Bounds on the lowest ²A₁ and ⁴B₂ levels of LiH₃³⁺ (60° rhombus, R = 1.5 bohr)

Three electrons move in the continuum around fixed nuclei: H(1), Li, H(2) and H(3) go round a rhombus of side R, whose angle at H(1) is 60°, where R = 1.5. In atomic units Ĥ = h₁ + h₂ + h₃ + 1/r₁₂ + 1/r₁₃ + 1/r₂₃, with h = −∇²/2 − 1/r_H(1) − 3/r_Li − 1/r_H(2) − 1/r_H(3). Energies omit the nuclear repulsion, 2·1/1.5 + 3·3/1.5 + 1/2.598 ≈ 7.718. The point group is C2v, with H(1) at (0, 1.30, −0.25), Li at (0, 0, 0.50), H(2) at (0, −1.30, −0.25) and H(3) at (0, 0, −1.00). In each of the sectors ²A₁ (totally symmetric) and ⁴B₂ (transforming like y), the levels are E₀ ≤ E₁ ≤ …, with each multiplet counted once. Enclose E₀.

Bounds are rounded outwards (lower ones and ρ down, upper ones up). Percentage gaps come from the printed numbers.

The simplest bound unites the centres. With the hydrogen-like g_A = −∇²/2 − 6/r_A, h = (1/6)g_H(1) + (1/2)g_Li + (1/6)g_H(2) + (1/6)g_H(3), so dropping the repulsion and filling each g's shells gives at least −40.5 for doublets (1s² 2s) and −27 for quartets (1s 2s 2p). The states of h below −0.87 are counted by the eigenvalues above 1 of its Birman–Schwinger kernel. Expanding that in 2024 Sturmians, with a bound on the rest, shows that eigenvalue number 30 is at most 0.977, so there are only 29: 12×a₁ + 7×b₂ + 7×b₁ + 3×a₂. Gaussian orbitals |i⟩ approximate those, and 3×a₁ + b₂ + b₁ more allow for correlation. Bounds on their residuals prove h ≥ Σ eᵢ|i⟩⟨i| − 0.87(1 − P), where P projects on all 34. These are the main ones used below, with their radius about the centre of charge, their mean inverse distance from each kind of centre (which shows where they sit) and their e:

orbital | √⟨r²⟩ | ⟨1/r_H(1)⟩ | ⟨1/r_Li⟩ | ⟨1/r_H(3)⟩ | e
1a₁ | 0.737 | 0.68 | 2.97 | 0.69 | −6.526
2a₁ | 1.25 | 0.78 | 0.95 | 1.26 | −3.638
1b₂ | 1.42 | 0.94 | 0.83 | 0.67 | −3.317
1b₁ | 1.45 | 0.59 | 0.88 | 0.64 | −2.802
3a₁ | 1.8 | 0.66 | 0.83 | 0.60 | −2.584
4a₁ | 1.9 | 0.63 | 0.68 | 0.77 | −2.158
2b₂ | 2.0 | 0.61 | 0.66 | 0.57 | −1.984
5a₁ | 2.2 | 0.53 | 0.64 | 0.59 | −1.840
1a₂ | 2.2 | 0.53 | 0.53 | 0.48 | −1.775

Without repulsion a configuration has its bare energy, the sum of its e. Bazley's projection restores part of the repulsion: by Cauchy–Schwarz, 1/r₁₂ is at least the operator that is (Q r₁₂ Q)⁻¹ on a set Q of orbital pairs and 0 elsewhere. One use of it is to split Ĥ into pairs, as half the sum of hᵢ + hⱼ + 2/rᵢⱼ. Each term is then above −8.816 (³A₁) as a triplet and −10.132 (¹A₁) as a singlet. That gives (3/4)(−8.816 − 10.132) ≥ −14.211 for doublets, which have on average 3/2 pairs of each kind, and (3/2)(−8.816) ≥ −13.224 for quartets, whose three pairs are all triplets. With the three projected repulsions kept together, a state with an electron outside P is only known to lie above the other two electrons' bound plus that electron's −0.87. That is a ceiling on the bounds, at −11.499 − 0.87 = −12.369 for doublets and −9.470 − 0.87 = −10.340 for quartets. With all pairs in Q, the sectors with the lowest bounds are:

sector | lowest configuration | bare | configurations | E₀ ≥
²A₁ | (1a₁)² 2a₁ | −6.526 − 6.526 − 3.638 = −16.690 | 3559 | −13.731
²B₂ | (1a₁)² 1b₂ | −6.526 − 6.526 − 3.317 = −16.369 | 3272 | −13.451
²B₁ | (1a₁)² 1b₁ | −6.526 − 6.526 − 2.802 = −15.854 | 3272 | −12.934
²A₂ | (1a₁)² 1a₂ | −6.526 − 6.526 − 1.775 = −14.827 | 2987 | ceiling
⁴B₂ | 1a₁ 2a₁ 1b₂ | −6.526 − 3.638 − 3.317 = −13.481 | 1504 | −11.568
⁴B₁ | 1a₁ 2a₁ 1b₁ | −6.526 − 3.638 − 2.802 = −12.966 | 1504 | −11.033
⁴A₁ | 1a₁ 2a₁ 3a₁ | −6.526 − 3.638 − 2.584 = −12.748 | 1532 | −10.964
⁴A₂ | 1a₁ 1b₂ 1b₁ | −6.526 − 3.317 − 2.802 = −12.645 | 1444 | −10.720

The next bare energies in ²A₁ are (1a₁)² 3a₁ at −15.636, (1a₁)² 4a₁ at −15.210 and (1a₁)² 5a₁ at −14.892. The next bare energies in ⁴B₂ are 1a₁ 1b₂ 3a₁ at −12.427, 1a₁ 2a₁ 2b₂ at −12.148 and 1a₁ 1b₂ 4a₁ at −12.001. With Q limited to pairs of the lowest orbitals (26 s in all), the ceiling and the first two levels' bounds are:

orbitals | ²A₁ ceiling | E₀ ≥ | E₁ ≥ | ⁴B₂ ceiling | E₀ ≥ | E₁ ≥
2 | −12.537 | −14.252 | −13.972 | −10.714 | −12.840 | −12.429
3 | −12.534 | −14.249 | −13.967 | −10.392 | −11.780 | −11.674
4 | −12.531 | −14.246 | −13.964 | −10.392 | −11.780 | −11.674
6 | −12.506 | −13.932 | −13.477 | −10.382 | −11.657 | −11.497
9 | −12.496 | −13.905 | −13.329 | −10.370 | −11.631 | −11.107
13 | −12.490 | −13.890 | −13.023 | −10.365 | −11.612 | −10.726
29 | −12.476 | −13.866 | −13.002 | −10.358 | −11.597 | −10.702
31 | −12.445 | −13.829 | −12.957 | −10.350 | −11.588 | −10.688
34 | −12.369 | −13.731 | −12.875 | −10.340 | −11.568 | −10.673

For a normalized ψ of K symmetrized correlated Gaussians, λ = ⟨Ĥ⟩ is an upper bound and r = (Ĥ − λ)ψ is the residual. If λ < ρ ≤ E₁, then (Ĥ − E₀)(Ĥ − ρ) ≥ 0, which gives Temple's E₀ ≥ λ − ‖r‖²/(ρ − λ). Even with half its kinetic energy, h is certified to stay above −12. So with T the electrons' kinetic energy and any s > 0, Ĥ + c ≥ (T + s)/2 for c = 36 + s/2. Dividing the product by Ĥ + c discounts the residual's short wavelengths, and gives the weighted bound E₀ ≥ λ − μ(ρ + c)/(ρ − λ) for a certified μ ≥ 2⟨r|(T + s)⁻¹|r⟩. Both norms are rounded up far enough to cover the rounding of λ.

²A₁ has ρ = −12.875, s = 10 and c = 41:

K | λ | ‖r‖² | μ | Temple's bound | weighted bound | seconds
4 | −13.346 | 29.4 | 0.229 | −75.8 | −27.021 | 0.2
8 | −13.463 | 21.3 | 0.120 | −49.7 | −19.203 | 0.5
16 | −13.508 | 13.5 | 0.0567 | −34.9 | −16.028 | 1.2
32 | −13.533 | 9.55 | 0.0179 | −28.1 | −14.299 | 4.2
64 | −13.540 | 5.40 | 0.00570 | −21.67 | −13.782 | 15
128 | −13.5429 | 2.66 | 0.00144 | −17.53 | −13.6036 | 60
256 | −13.5435 | 1.43 | 0.000360 | −15.69 | −13.5587 | 230

In the last row ρ − λ = 0.6685, so the weighted bound subtracts 0.000360·28.125/0.6685 ≤ 0.0152.

⁴B₂ has ρ = −10.673, s = 10 and c = 41:

K | λ | ‖r‖² | μ | Temple's bound | weighted bound | seconds
4 | −11.333 | 20.0 | 0.187 | −41.7 | −19.926 | 0.2
8 | −11.441 | 14.3 | 0.101 | −30.1 | −15.430 | 0.5
16 | −11.492 | 9.57 | 0.0387 | −23.2 | −12.926 | 1.3
32 | −11.510 | 6.26 | 0.0139 | −18.99 | −12.014 | 4.2
64 | −11.517 | 3.44 | 0.00457 | −15.60 | −11.682 | 15
128 | −11.5194 | 1.86 | 0.00127 | −13.72 | −11.5650 | 56
256 | −11.5199 | 1.08 | 0.000294 | −12.80 | −11.5305 | 220

In the last row ρ − λ = 0.8469, so the weighted bound subtracts 0.000294·30.327/0.8469 ≤ 0.0106.

Here are the lower bounds together. In brackets is each one's gap to the best upper bound, relative to the ionization energy (the ion's ground energy, from a separate trial function, less this level's upper bound: −11.357 + 13.543 = 2.186 for ²A₁) and the mean electron repulsion (1.833 for ⁴B₂).

method | ²A₁ | ⁴B₂
united centres | −40.5 (1233%) | −27 (845%)
bare | −16.690 (144%) | −13.481 (107%)
pairs | −14.211 (31%) | −13.224 (93%)
Bazley, 34 orbitals | −13.731 (8.6%) | −11.568 (2.6%)
Temple | −15.69 (98%) | −12.80 (70%)
weighted | −13.5587 (0.70%) | −11.5305 (0.58%)
E₀ ∈ | [−13.5587, −13.5435] | [−11.5305, −11.5199]

⁴B₂ − ²A₁ is in [2.0130, 2.0388], and the first row whose bound on ⁴B₂ proves that order is "bare". Adding at least 7.718 for the centres puts ²A₁ above −5.841, at least 1.881 above separated ground-state Li⁺ + H + H⁺ + H⁺ (at most −(3 − 5/16)² − 1/2 ≤ −7.722, by a screened 1s² trial function). Adding at least 7.718 for the centres puts ⁴B₂ above −3.813, at least 1.687 above separated ground-state Li²⁺ + H + H + H⁺ (−9/2 − 1/2 − 1/2 = −5.5). The lowest doublet is ²A₁, as the same methods give ²B₂ ≥ −13.451, ²B₁ ≥ −12.934 and at least −12.369 in every other sector. The lowest quartet is ⁴B₂, as the same methods give ⁴B₁ ≥ −11.033, ⁴A₁ ≥ −10.964 and ⁴A₂ ≥ −10.720. The last trial functions have these means, which are not bounds (Σ runs over the electrons or their pairs, and equivalent centres are averaged):

state | kinetic energy | r₁₂ | Σ1/rᵢⱼ | Σ1/r_H(1) | Σ1/r_Li | Σ1/r_H(3)
²A₁ | 8.665 | 1.49 | 2.864 | 2.095 | 6.093 | 2.602
⁴B₂ | 7.360 | 1.90 | 1.833 | 2.367 | 4.496 | 2.492